A ladder of bounds on the lowest ¹A₁, ³A₁ and ³B₂ levels of BeHe₂⁶⁺ (equilateral triangle, R = 0.6 bohr)

Two electrons move in the continuum around fixed nuclei: Be, He(1) and He(2) form an equilateral triangle of side R, where R = 0.6. In atomic units Ĥ = h₁ + h₂ + 1/r₁₂, with h = −∇²/2 − 4/r_Be − 2/r_He(1) − 2/r_He(2). Energies omit the nuclear repulsion, 4/0.6 + 2·8/0.6 ≈ 33.333. The point group is C2v, with Be at (0, 0, 0.26), He(1) at (0, 0.30, −0.26) and He(2) at (0, −0.30, −0.26). In each of the sectors ¹A₁ (totally symmetric), ³A₁ and ³B₂ (transforming like y), the levels are E₀ ≤ E₁ ≤ …, with each multiplet counted once. Enclose E₀.

Bounds are rounded outwards (lower ones and ρ down, upper ones up). Percentage gaps come from the printed numbers.

The simplest bound unites the centres. With the hydrogen-like g_A = −∇²/2 − 8/r_A, h = (1/2)g_Be + (1/4)g_He(1) + (1/4)g_He(2), so dropping the repulsion and filling each g's shells gives at least −64 for singlets (1s²) and −40 for triplets (1s 2s). The states of h below −1.51 are counted by the eigenvalues above 1 of its Birman–Schwinger kernel. Expanding that in 1950 Sturmians, with a bound on the rest, shows that eigenvalue number 31 is at most 0.94, so there are only 30: 13×a₁ + 7×b₂ + 7×b₁ + 3×a₂. Gaussian orbitals |i⟩ approximate those, and 4×a₁ + 2×b₂ + a₂ + 2×b₁ more allow for correlation. Bounds on their residuals prove h ≥ Σ eᵢ|i⟩⟨i| − 1.51(1 − P), where P projects on all 39. These are the main ones used below, with their radius about the centre of charge, their mean inverse distance from each kind of centre (which shows where they sit) and their e:

orbital | √⟨r²⟩ | ⟨1/r_Be⟩ | ⟨1/r_He(1)⟩ | e
1a₁ | 0.437 | 3.81 | 1.99 | −15.126
2a₁ | 0.669 | 2.15 | 2.06 | −8.714
1b₂ | 0.765 | 1.51 | 1.86 | −7.428
3a₁ | 1.2 | 1.28 | 0.97 | −5.298
4a₁ | 1.5 | 0.94 | 0.97 | −3.789
2b₂ | 1.3 | 0.98 | 1.00 | −3.779
5a₁ | 1.6 | 0.88 | 0.84 | −3.554
3b₂ | 1.8 | 0.74 | 0.80 | −3.319
4b₂ | 2.7 | 0.53 | 0.54 | −2.091

¹A₁ has 17·18/2 (a₁⊗a₁) + 9·10/2 (b₂⊗b₂) + 9·10/2 (b₁⊗b₁) + 4·5/2 (a₂⊗a₂) = 253 configurations. ³A₁ has 17·16/2 (a₁⊗a₁) + 9·8/2 (b₂⊗b₂) + 9·8/2 (b₁⊗b₁) + 4·3/2 (a₂⊗a₂) = 214 configurations. ³B₂ has 17·9 (a₁⊗b₂) + 9·4 (b₁⊗a₂) = 189 configurations. Without repulsion a configuration has its bare energy, the sum of its e. A state with an electron outside P is only known to lie above −15.126 − 1.51 = −16.636, a ceiling on every bound from these orbitals. Bazley's projection restores part of the repulsion: by Cauchy–Schwarz, 1/r₁₂ is at least the operator that is (Q r₁₂ Q)⁻¹ on a set Q of configurations and 0 elsewhere, so that replacement lowers every level.

Alone in Q, a configuration is lifted by 1/⟨r₁₂⟩, which is less than its true ⟨1/r₁₂⟩, while the others stay at their bare energies. The lowest few are:

sector | configuration | bare | ⟨r₁₂⟩ | bare + 1/⟨r₁₂⟩ | ⟨1/r₁₂⟩
¹A₁ | (1a₁)² | −15.126 − 15.126 = −30.252 | 0.5369 | −28.39 | 2.48
¹A₁ | 1a₁ 2a₁ | −15.126 − 8.714 = −23.840 | 0.6614 | −22.33 | 2.10
¹A₁ | 1a₁ 3a₁ | −15.126 − 5.298 = −20.424 | 1.146 | −19.55 | 1.21
¹A₁ | 1a₁ 4a₁ | −15.126 − 3.789 = −18.915 | 1.470 | −18.23 | 0.922
³A₁ | 1a₁ 2a₁ | −15.126 − 8.714 = −23.840 | 0.8431 | −22.65 | 1.37
³A₁ | 1a₁ 3a₁ | −15.126 − 5.298 = −20.424 | 1.175 | −19.57 | 0.994
³A₁ | 1a₁ 4a₁ | −15.126 − 3.789 = −18.915 | 1.480 | −18.24 | 0.825
³A₁ | 1a₁ 5a₁ | −15.126 − 3.554 = −18.680 | 1.480 | −18.00 | 0.810
³B₂ | 1a₁ 1b₂ | −15.126 − 7.428 = −22.554 | 0.8865 | −21.43 | 1.31
³B₂ | 1a₁ 2b₂ | −15.126 − 3.779 = −18.905 | 1.274 | −18.12 | 0.934
³B₂ | 1a₁ 3b₂ | −15.126 − 3.319 = −18.445 | 1.761 | −17.88 | 0.695
³B₂ | 1a₁ 4b₂ | −15.126 − 2.091 = −17.217 | 2.519 | −16.82 | 0.514

With Q made of all configurations of the lowest orbitals (20 s in all), each sector's first two levels are bounded as follows:

orbitals | size of Q in ¹A₁ | E₀ ≥ | E₁ ≥ | size of Q in ³A₁ | E₀ ≥ | E₁ ≥ | size of Q in ³B₂ | E₀ ≥ | E₁ ≥
1 | 1 | −28.390 | −23.840 | 0 | −23.840 | −20.424 | 0 | −22.554 | −18.905
2 | 3 | −28.331 | −22.284 | 1 | −22.654 | −20.424 | 0 | −22.554 | −18.905
3 | 4 | −28.317 | −22.278 | 1 | −22.654 | −20.424 | 2 | −21.425 | −18.905
4 | 5 | −28.309 | −22.278 | 1 | −22.654 | −20.424 | 2 | −21.425 | −18.905
6 | 12 | −28.256 | −22.230 | 6 | −22.618 | −19.567 | 4 | −21.408 | −18.905
9 | 21 | −28.252 | −22.205 | 12 | −22.609 | −19.562 | 10 | −21.403 | −18.445
13 | 34 | −28.245 | −22.202 | 21 | −22.607 | −19.558 | 21 | −21.375 | −18.115
30 | 153 | −28.221 | −22.179 | 123 | −22.593 | −19.523 | 112 | −21.361 | −18.086
34 | 187 | −28.209 | −22.136 | 153 | −22.578 | −19.522 | 144 | −21.351 | −18.056
39 | 253 | −28.046 | −21.989 | 214 | −22.519 | −19.475 | 189 | −21.294 | −18.051

For a normalized ψ of K symmetrized correlated Gaussians, λ = ⟨Ĥ⟩ is an upper bound and r = (Ĥ − λ)ψ is the residual. If λ < ρ ≤ E₁, then (Ĥ − E₀)(Ĥ − ρ) ≥ 0, which gives Temple's E₀ ≥ λ − ‖r‖²/(ρ − λ). Even with half its kinetic energy, h is certified to stay above −24. So with T the electrons' kinetic energy and any s > 0, Ĥ + c ≥ (T + s)/2 for c = 48 + s/2. Dividing the product by Ĥ + c discounts the residual's short wavelengths, and gives the weighted bound E₀ ≥ λ − μ(ρ + c)/(ρ − λ) for a certified μ ≥ 2⟨r|(T + s)⁻¹|r⟩. Both norms are rounded up far enough to cover the rounding of λ.

¹A₁ has ρ = −21.989, s = 10 and c = 53:

K | λ | ‖r‖² | μ | Temple's bound | weighted bound | seconds
4 | −27.736 | 82.1 | 0.314 | −42.1 | −29.431 | 0.2
8 | −27.845 | 56.3 | 0.101 | −37.46 | −28.380 | 0.5
16 | −27.878 | 23.3 | 0.0204 | −31.84 | −27.986 | 1
32 | −27.8853 | 12.8 | 0.00285 | −30.06 | −27.9003 | 1.9
64 | −27.88632 | 4.52 | 0.000290 | −28.653 | −27.88785 | 5.2
128 | −27.886423 | 1.75 | 2.55×10⁻⁵ | −28.184 | −27.886558 | 16
256 | −27.8864320 | 1.05 | 2.84×10⁻⁶ | −28.065 | −27.8864470 | 64

In the last row ρ − λ = 5.8974320, so the weighted bound subtracts 2.84×10⁻⁶·31.011/5.8974320 ≤ 0.0000150.

³A₁ has ρ = −19.475, s = 10 and c = 53:

K | λ | ‖r‖² | μ | Temple's bound | weighted bound | seconds
4 | −22.178 | 89.8 | 0.598 | −55.5 | −29.595 | 0.2
8 | −22.406 | 55.1 | 0.174 | −41.3 | −24.397 | 0.4
16 | −22.476 | 32.2 | 0.0348 | −33.3 | −22.865 | 0.8
32 | −22.4885 | 16.7 | 0.00626 | −28.04 | −22.5582 | 2.0
64 | −22.49087 | 5.16 | 0.000625 | −24.21 | −22.49782 | 5.5
128 | −22.491089 | 2.12 | 8.92×10⁻⁵ | −23.194 | −22.492081 | 17
256 | −22.491117 | 1.23 | 1.22×10⁻⁵ | −22.899 | −22.491253 | 63

In the last row ρ − λ = 3.016117, so the weighted bound subtracts 1.22×10⁻⁵·33.525/3.016117 ≤ 0.000136.

³B₂ has ρ = −18.051, s = 10 and c = 53:

K | λ | ‖r‖² | μ | Temple's bound | weighted bound | seconds
4 | −21.062 | 56.5 | 0.364 | −39.9 | −25.287 | 0.2
8 | −21.189 | 37.4 | 0.153 | −33.2 | −22.894 | 0.5
16 | −21.254 | 21.6 | 0.0307 | −28.00 | −21.589 | 1.1
32 | −21.2658 | 11.5 | 0.00517 | −24.85 | −21.3221 | 2.3
64 | −21.26782 | 4.69 | 0.000707 | −22.73 | −21.27551 | 5.6
128 | −21.268060 | 1.70 | 8.49×10⁻⁵ | −21.797 | −21.268983 | 19
256 | −21.268086 | 1.09 | 1.46×10⁻⁵ | −21.607 | −21.268245 | 67

In the last row ρ − λ = 3.217086, so the weighted bound subtracts 1.46×10⁻⁵·34.949/3.217086 ≤ 0.000159.

Here are the lower bounds together. In brackets is each one's gap to the best upper bound, relative to the ionization energy (the ion's ground energy, from a separate trial function, less this level's upper bound: −15.122 + 27.886 = 12.764 for ¹A₁, −15.122 + 22.491 = 7.369 for ³A₁, −15.122 + 21.268 = 6.146 for ³B₂).

method | ¹A₁ | ³A₁ | ³B₂
united centres | −64 (283%) | −40 (238%) | −40 (305%)
bare | −30.252 (19%) | −23.840 (18%) | −22.554 (21%)
Bazley, one configuration | −28.390 (3.9%) | −22.654 (2.2%) | −21.426 (2.6%)
Bazley, 39 orbitals | −28.046 (1.3%) | −22.519 (0.38%) | −21.294 (0.42%)
Temple | −28.065 (1.4%) | −22.899 (5.5%) | −21.607 (5.5%)
weighted | −27.8864470 (0.00012%) | −22.491253 (0.0018%) | −21.268245 (0.0026%)
E₀ ∈ | [−27.8864470, −27.8864320] | [−22.491253, −22.491117] | [−21.268245, −21.268086]

³A₁ − ¹A₁ is in [5.3951790, 5.3953300], and the first row whose bound on ³A₁ proves that order is "bare". ³B₂ − ¹A₁ is in [6.6181870, 6.6183610], and the first row whose bound on ³B₂ proves that order is "bare". Adding at least 33.333 for the centres puts ¹A₁ above 5.446, at least 19.043 above separated ground-state Be²⁺ + He²⁺ + He²⁺ (at most −(4 − 5/16)² ≤ −13.597, by a screened 1s² trial function). Adding at least 33.333 for the centres puts ³A₁ above 10.841, at least 20.841 above separated ground-state Be³⁺ + He⁺ + He²⁺ (−8 − 2 = −10). The lowest triplet is ³A₁, as the same methods give ³B₂ ≥ −21.268245, ³B₁ ≥ −20.310 and ³A₂ ≥ −17.795. The last trial functions have these means, which are not bounds (Σ runs over the electrons, and equivalent centres are averaged):

state | kinetic energy | r₁₂ | 1/r₁₂ | Σ1/r_Be | Σ1/r_He(1)
¹A₁ | 14.458 | 0.585 | 2.239 | 7.139 | 4.007
³A₁ | 15.411 | 0.878 | 1.315 | 5.831 | 3.973
³B₂ | 13.315 | 0.931 | 1.249 | 5.193 | 3.765